Relaxation rate of a facilitated spin chain with additive rates

In equilibrium the sites of an infinite chain independently hold 0 or 1, with probabilities 1/5 and 4/5. Site i is redrawn at a rate equal to the number of the sets {i + 3} and {i − 1, i + 1} that hold only 1's. Bound the generator's gap Δ.

All bounds are rounded outwards (lower ones down, upper ones up). The percentage width comes from the printed bounds.

Minus the generator is H = Σhᵢ, where hᵢ = g(1 − average over site i), and the rate g depends on the context, which is written with a dot for that site. A site with 111 on its right is always mobile, so that string can spread to free any site, and only constants are invariant.

On 2 free sites (in parentheses) between fixed ones, the slowest blocks of H are
0(00,01)001 (and 7 more with this spectrum): [[4,−4], [−1,1]]/5, eigenvalues 0, 1
0(00,01,10,11)011: [[8,−4,−4,0], [−1,5,0,−4], [−1,0,5,−4], [0,−1,−1,2]]/5, eigenvalues 0, 1 (×2), 2
0(00,01,10,11)110 (and 1 more with this spectrum): [[4,0,−4,0], [0,4,0,−4], [−1,0,5,−4], [0,−1,−1,2]]/5, characteristic polynomial x(x − 1)(5x² − 10x + 4), eigenvalues 0, (5 − √5)/5, 1, (5 + √5)/5
0(00,01,10,11)111 (and 1 more with this spectrum): [[8,−4,−4,0], [−1,5,0,−4], [−1,0,9,−8], [0,−1,−2,3]]/5, characteristic polynomial x(x − 1)(5x² − 20x + 19), eigenvalues 0, 1, (10 − √5)/5, (10 + √5)/5
1(00,01,10,11)101 (and 1 more with this spectrum): [[4,−4,0,0], [−1,5,0,−4], [0,0,8,−8], [0,−1,−2,3]]/5, characteristic polynomial x(25x³ − 100x² + 119x − 40), eigenvalues 0, 0.571, 1.34, 2.09
1(01,10,11)100: [[4,0,−4], [0,4,−4], [−1,−1,2]]/5, eigenvalues 0, 4/5, 6/5

On 3 free sites, the slowest blocks of H are
0(000,001,010,011,100,101,110,111)101: [[8,−4,0,0,−4,0,0,0], [−1,5,0,0,0,−4,0,0], [0,0,12,−8,0,0,−4,0], [0,0,−2,6,0,0,0,−4], [−1,0,0,0,5,−4,0,0], [0,−1,0,0,−1,6,0,−4], [0,0,−1,0,0,0,9,−8], [0,0,0,−1,0,−1,−2,4]]/5, characteristic polynomial x(x − 1)²(x − 2)(125x⁴ − 875x³ + 2070x² − 1872x + 480), eigenvalues 0, 0.416, 1 (×2), 1.43, 2, …
1(000,001,010,011,100,101,110,111)101: [[8,−4,0,0,−4,0,0,0], [−1,5,0,0,0,−4,0,0], [0,0,16,−8,0,0,−8,0], [0,0,−2,10,0,0,0,−8], [−1,0,0,0,5,−4,0,0], [0,−1,0,0,−1,6,0,−4], [0,0,−2,0,0,0,10,−8], [0,0,0,−2,0,−1,−2,5]]/5, characteristic polynomial x(x − 1)(x − 2)²(125x⁴ − 1000x³ + 2565x² − 2426x + 640), eigenvalues 0, 0.424, 1, 1.37, 2 (×2), …

Upper bounds. A test function Σₓe^(ikx)uₓ gives Δ ≤ f/S, its Dirichlet form over its variance, per site. Below, [w] is 1 where the string w occurs and 0 elsewhere. For u = [00] at k = 0, f sums probability × rate × |change|² over one direction of each move that contributes: 0(1→0)001 16/3125 × 1/5 × 4; 0(1→0)011 64/3125 × 1/5 × 4; 0(1→0)101 64/3125 × 1/5 × 1; 0(1→0)111 256/3125 × 1/5 × 1; 1(1→0)001 64/3125 × 1/5 × 1; 1(1→0)011 256/3125 × 1/5 × 1. S is the Fourier sum of the covariances at all distances, and both come from unrounded values. The best few distinct bounds from each length of string, with k the best multiple of π/2 or π/3 for each u:
u | mean | covariance at distance 0, 1, … | k | S | f | Δ ≤
[0] | 1/5 | 4/25 | 0 | 4/25 | 144/625 | 36/25
[00] | 1/25 | 24/625, 4/625 | 0 | 32/625 | 192/3125 | 6/5
[01] | 4/25 | 84/625, −16/625 | π | 116/625 | 848/3125 | 212/145
[001] | 4/125 | 484/15625, −16/15625, −16/15625 | 0 | 84/3125 | 2832/78125 | 236/175
[101] | 16/125 | 0.112, −256/15625, 64/15625 | π | 0.153 | 0.232 | 1.52
[1100] | 16/625 | 0.0249, −0.000655, −0.000655, −0.000655 | π/3 | 10256/390625 | 2944/78125 | 920/641
[00100] | 4/3125 | 0.00128, −1.64×10⁻⁶, −1.64×10⁻⁶, 0.0000393, … | 0 | 0.00136 | 144/78125 | 1.36
[001001] | 16/15625 | 0.00102, −1.05×10⁻⁶, −1.05×10⁻⁶, 0.0000317, … | 2π/3 | 0.00109 | 0.00169 | 1.56
Optimizing u on 2, 3, 7, 9 sites (2, 4, 64, 256 parameters, 0.5 s) gives Δ ≤ 1.09, 1.09, 0.798, 0.756 at k = 0.

Lower bounds. Let εₘ be the least nonzero level of m consecutive terms with the worst fixed boundary. Terms more than 3 apart commute, so their products are ≥ 0, and ‖h‖ ≤ 2. Squaring the block and adding its translates, as Knabe did, then gives Δ ≥ (mεₘ − 3² × 2)/(m − 3), which no length below makes positive. More flexibly, a semidefinite program makes Σᵢⱼhᵢhⱼ/(m − |i − j|) − γΣhᵢ/m + Y⊗1 − 1⊗Y ≥ 0 on the block, where Y acts on the excited states of m − 1 terms, within each class of strings that they connect. Over all translates Y cancels and only distant products are missing, so H² ≥ γH and Δ ≥ γ.
m | largest matrix | εₘ ≥ | that boundary | unknowns in Y | γ | seconds
4 | 16 | 0.3507 | 0…011 | 285 | 0.0755 | 0.3
5 | 32 | 0.3181 | 0…101 | 1361 | 0.105 | 1
6 | 64 | 0.2880 | 0…011 | 5697 | 0.105 | 30
7 | 128 | 0.3364 | 0…001 | – | not run | 0.1
8 | 256 | 0.3364 | 0…010 | – | not run | 0.4

What mattered at m = 5. Each version of that inequality is limited by a worst block state (uncertified), whose products at distance 0, 1, … add up to about the best γ, in units of its energy. With Y = 0 it has ≈0, 49, 11, 2, 38% of its energy on successive terms, whereas Y forces equal shares.
version | % of its energy in the leading contexts | products by distance | γ
Y = 0 | 1·011: 63, 0·011: 15, 1·110: 11, 1·001: 7, the rest: 4 | 1.004, −0.269, 0.027, −0.932, ≈0 | none
no products beyond distance 3 | 0·001: 100 | 1.000, ≈0, ≈0, −0.894 | 0.105
full | 0·001: 100 | 1.000, ≈0, ≈0, −0.894, ≈0 | 0.105

So 0.105 ≤ Δ ≤ 0.756, a width of 86% of the upper bound.